Heat-bath dynamics of the paths of a 3-state Markov chain

A doubly infinite sequence of the letters a, b, c is a stationary Markov chain, whose transition matrix is [[4,1,0], [1,2,2], [1,2,2]]/5. At rate 1 each site is redrawn given all the others. Bound the generator's gap Δ in equilibrium.

All bounds are rounded outwards (lower ones down, upper ones up). The percentage width comes from the printed bounds, as does the percentage after “at least”, which is rounded down.

Minus the generator is H = Σhᵢ, with projectors hᵢ = 1 − (conditional average over site i). In each context, with a dot for that site, the odds of a:b:c are
16:1:0 in a·a
2:1:0 in a·b
2:1:1 in b·a c·a
1:4:4 in b·b c·b
0:1:1 in b·c c·c
Elsewhere its value is forced.
The moves connect all fillings of 2 or more sites, so only constants are invariant.

Path coupling gives Δ ≥ κ if a one-site difference between two copies always heals faster, by κ, than it spreads. The same update rule extends to forbidden configurations, so the copies may pass through those. The difference heals at rate 1, and spreads at the total variation by which it shifts a neighbour's law. When the site beyond is a, b, c, that is:
difference | left | right | worst total
a/b | 14/51, 7/18, 7/18 | 15/34, 5/9, 1/2 | 17/18
a/c | 16/17, 1/2, 1/2 | 15/34, 5/9, 1/2 | 229/153
b/c | 2/3, 1/9, 1/9 | 0, 0, 0 | 2/3
So κ = 1 − 229/153 = −76/153, which fails.

H² is H plus anticommutators, and only nearby ones can be negative. They obey {hᵢ,hⱼ} ≥ −c(hᵢ + hⱼ), with c the largest canonical correlation below 1 between the two sites, given the rest. The leading cases, one for each nonzero value:
context | joint weights | c²
a··a | [[32,2,0], [2,1,1], [0,0,0]] | 0.288
a··b | [[16,8,0], [1,4,4], [0,0,0]] | 206/459
a··c | [[0,2,0], [0,1,1], [0,0,0]] | 2²/(2·2·3·1) = 1/3
b··a | [[16,1,0], [8,4,4], [8,4,4]] | 61/306
b··b | [[2,1,0], [1,4,4], [1,4,4]] | 43/162
b··c | [[0,1,0], [0,4,4], [0,4,4]] | 1/18
So c ≤ 0.67: H² ≥ (1 − 2c)H has coefficient −0.34 and fails.

The transfer matrix on a, b, c is [[4,1,0], [1,2,2], [1,2,2]]/5. From x(5x − 3)(x − 1) = 0 its top eigenvalue is 1, with left vector (5, 3, 2) and right (1, 1, 1). So P(aa) = 2/5, P(ab) = 1/10, P(ba) = 3/50, P(bb) = 3/25, P(bc) = 3/25, P(ca) = 1/25, P(cb) = 2/25, P(cc) = 2/25.

Upper bounds. A test function Σₓe^(ikx)uₓ gives Δ ≤ f/S, its Dirichlet form over its variance, per site. Below, [w] is 1 where the string w occurs and 0 elsewhere. For u = [a] at k = 0, f sums probability × rate × |change|² over one direction of each move that contributes: (c→a)a 1/25 × 1/2 × 1; (c→a)b 2/25 × 1/9 × 1; a(b→a)a 1/50 × 16/17 × 1; a(b→a)b 1/25 × 2/3 × 1; b(b→a)a 3/125 × 1/2 × 1; b(b→a)b 6/125 × 1/9 × 1; c(b→a)a 2/125 × 1/2 × 1; c(b→a)b 4/125 × 1/9 × 1. S is the Fourier sum of the covariances at all distances. The best few distinct bounds from each length of string, with k the best multiple of π/2 or π/3 for each u:
u | mean | covariance at distance 0, 1, … | k | S | f | Δ ≤
[a] | 1/2 | 1/4, 3/20, 9/100 | 0 | 1 | 79/765 | 79/765
[c] | 1/5 | 4/25, 1/25, 3/125 | 0 | 9/25 | 103/900 | 103/324
[a] − [b] | 1/5 | 19/25, 8/25, 24/125 | 0 | 59/25 | 2101/5100 | 0.175
[a] − [c] | 3/10 | 61/100, 7/20, 21/100 | 0 | 59/25 | 281/1020 | 0.117
[aa] | 2/5 | 6/25, 4/25, 12/125 | 0 | 26/25 | 181/1275 | 0.137
[bc] | 3/25 | 66/625, −9/625, 3/625 | 0 | 63/625 | 91/1500 | 65/108
[aaa] | 8/25 | 136/625, 96/625, 64/625 | 0 | 648/625 | 0.1866 | 0.180
[aab] | 2/25 | 46/625, −4/625, −4/625 | π/3 | 958/11875 | 0.0565 | 0.701
Optimizing u on 2, 3, 4, 5, 6 sites (5, 13, 34, 89, 233 parameters, 0.4 s) gives Δ ≤ 0.0978, 0.09553, 0.09539, 0.09538, 0.09538 at k = 0.

Lower bounds. Let εₘ be the least nonzero level of m consecutive terms with the worst fixed boundary. Terms more than 1 apart commute, so their products are ≥ 0, and ‖h‖ ≤ 1. Squaring the block and adding its translates, as Knabe did, then gives Δ ≥ (mεₘ − 1)/(m − 1), which no length below makes positive. Gosset and Mozgunov's weights j(m + 1 − j) on the terms give (28/27)(ε₆ − 3/28) at m = 6. A semidefinite program also finds a γ for which H² − γH splits into positive m-term pieces and positive distant products, so Δ ≥ γ.
m | largest matrix | εₘ ≥ | that boundary | Gosset–Mozgunov | unknowns in the program | γ | seconds
2 | 8 | 0.3300 | a…b | none | 16 | 0.0484 | 0.06
3 | 21 | 0.2259 | a…b | none | 155 | 0.0915 | 0.1
4 | 55 | 0.1801 | a…b | none | 1180 | 0.0943 | 1
5 | 144 | 0.1555 | a…b | 0.0138 | 8394 | 0.09490 | 73
6 | 377 | 0.1405 | a…b | 0.0345 | – | not run | 0.4

So 0.09490 ≤ Δ ≤ 0.09538, a width of 0.50% of the upper bound. The level ε₆ exceeds Δ by at least 47%.